Ground-state bootstrap of two planar rotors with cosine coupling

The angles φⱼ have period 2π, and nⱼ = −i ∂/∂φⱼ has no cut-off. H = n₁² + 2n₂² + V, with
  V = −6 cos φ₁ − 6 cos φ₂ − cos 2φ₁ − 2 cos(φ₁ + φ₂) − cos 2φ₂.
Bound the ground energy E₀ on both sides.

Bounds, including derived ones, are rounded outwards (lower ones down, upper ones up). Gaps and growth factors come from the printed numbers.

The ground state is invariant under (φ₁, φ₂) → (−φ₁, −φ₂). For an angle θ, write i[H, θ] = 2κm with [θ, m] = i, and V′ = i[m, V]. The stationarity of m sin tθ is the recursion 2κt⟨m cos tθ m⟩ = ⟨V′ sin tθ⟩ − ½κt³⟨cos tθ⟩. For instance, at t = 1:
  θ = 2φ₁: κ = 4, m = 0.5n₁, V′ = 3 sin φ₁ + sin 2φ₁ + sin(φ₁ + φ₂)
    ⟨m cos θ m⟩ = (1 + 3⟨cos φ₁⟩ − 4⟨cos 2φ₁⟩ + ⟨cos(φ₁ − φ₂)⟩ − 3⟨cos 3φ₁⟩ − ⟨cos 4φ₁⟩ − ⟨cos(3φ₁ + φ₂)⟩)/16
  θ = φ₁ + φ₂: κ = 3, m = (n₁ + 2n₂)/3, V′ = (6 sin φ₁ + 12 sin φ₂ + 2 sin 2φ₁ + 6 sin(φ₁ + φ₂) + 4 sin 2φ₂)/3
    ⟨m cos θ m⟩ = (6 + 12⟨cos φ₁⟩ + 6⟨cos φ₂⟩ − 9⟨cos(φ₁ + φ₂)⟩ + 6⟨cos(φ₁ − φ₂)⟩ − 6⟨cos(2φ₁ + φ₂)⟩ − 12⟨cos(φ₁ + 2φ₂)⟩ − 2⟨cos(3φ₁ + φ₂)⟩ − 6⟨cos(2φ₁ + 2φ₂)⟩ − 4⟨cos(φ₁ + 3φ₂)⟩)/36
  θ = φ₁: κ = 1, m = n₁, V′ = 6 sin φ₁ + 2 sin 2φ₁ + 2 sin(φ₁ + φ₂)
    ⟨m cos θ m⟩ = 1.5 + 0.25⟨cos φ₁⟩ + 0.5⟨cos φ₂⟩ − 1.5⟨cos 2φ₁⟩ − 0.5⟨cos 3φ₁⟩ − 0.5⟨cos(2φ₁ + φ₂)⟩

For a real periodic F, H is the local energy ε = (H exp F)/exp F plus a positive form in the operators ∂ⱼ − ∂ⱼF. Take
  F = 2.47 cos φ₁ + 1.64 cos φ₂ − 0.1 cos 2φ₁ + 0.17 cos(φ₁ + φ₂) − 0.06 cos 2φ₂
  ∂₁F = −2.47 sin φ₁ + 0.2 sin 2φ₁ − 0.17 sin(φ₁ + φ₂)
  ∂₂F = −1.64 sin φ₂ − 0.17 sin(φ₁ + φ₂) + 0.12 sin 2φ₂
  ε = −5.8178 − 3.5936 cos φ₁ − 2.7463 cos φ₂ + 1.65045 cos 2φ₁ − 1.49 cos(φ₁ + φ₂) + 0.0748 cos(φ₁ − φ₂) + 1.2096 cos 2φ₂ − 0.494 cos 3φ₁ + 0.4199 cos(2φ₁ + φ₂) + 0.5576 cos(φ₁ + 2φ₂) − 0.3936 cos 3φ₂ + 0.02 cos 4φ₁ − 0.034 cos(3φ₁ + φ₂) + 0.04335 cos(2φ₁ + 2φ₂) − 0.0408 cos(φ₁ + 3φ₂) + 0.0144 cos 4φ₂
A sum of squares proves ε ≥ −10.621, so E₀ ≥ −10.621.

At level L, an operator O combines products of up to L of V's exponentials, and of up to L − 1 with one nⱼ. Every state has ⟨O†O⟩ ≥ 0, and the ground state is stationary and has ⟨O†[H, O]⟩ ≥ 0 too. The least and greatest ⟨H⟩ that they allow bound E₀, by exactly checked semidefinite duals. The gap is from the lower bound to the best trial energy, relative to the zero-point energy, E₀ − min V ≈ 5.48.

L | operators | lower, from ⟨O†O⟩ alone | lower | upper | gap | seconds
1 | 13 | −10.568 | −10.565 | none | 0.0079 | 0.06
2 | 59 | −10.52280 | −10.521861 | −10.493 | 4.0×10⁻⁶ | 1

Trial states give E₀ ≤ −10.503 (a product state) and E₀ ≤ −10.521839 (all |nⱼ| ≤ 15). With constraints left out at level 2:

restriction | lower | distance from the best trial energy grows by
⟨O†[H, O]⟩ ≥ 0 only at level 1, stationarity kept | −10.52270 | ×39
no product of two exponentials | −10.52246 | ×28
no new operator uses 2φ₁ | −10.52243 | ×27
no new operator uses φ₁ + φ₂ | −10.521894 | ×2.5
no new operator uses φ₂ | −10.52233 | ×22

The constraints bound other means too. The last two columns are uncertified.

mean of | certified at level 2, with ⟨H⟩ ≤ the trial energy | an optimum of ⟨O†O⟩ ≥ 0 at level 1 | product state
cos(φ₁ + φ₂) | [0.76610, 0.76625] | 0.77 | 0.75
cos φ₁ | [0.88933, 0.88936] | 0.89 | 0.89
cos φ₂ | [0.84061, 0.84077] | 0.84 | 0.84
cos 2φ₁ | [0.62785, 0.62787] | 0.62 | 0.63
cos 2φ₂ | [0.50567, 0.50576] | 0.49 | 0.51
n₁² | [1.07362, 1.07378] | 1.06 | 1.08
n₁n₂ | [0.07508, 0.07515] | 0.077 | 0 within 10⁻⁴
n₂² | [0.72497, 0.72562] | 0.70 | 0.73

O = −sin φ₁ + 0.2 sin φ₂ + 0.2 sin 2φ₁ has zero mean, ⟨O[H, O]⟩ ≤ 0.47 and ⟨O²⟩ ≥ 0.111, so E₁ − E₀ ≤ 4.235 (diagonalization gives 4.166). The harmonic approximation min V + ½Σω, with min V ≈ −16 and ω ≈ 4.77, 7.02, gives −10.105, which is provably too high.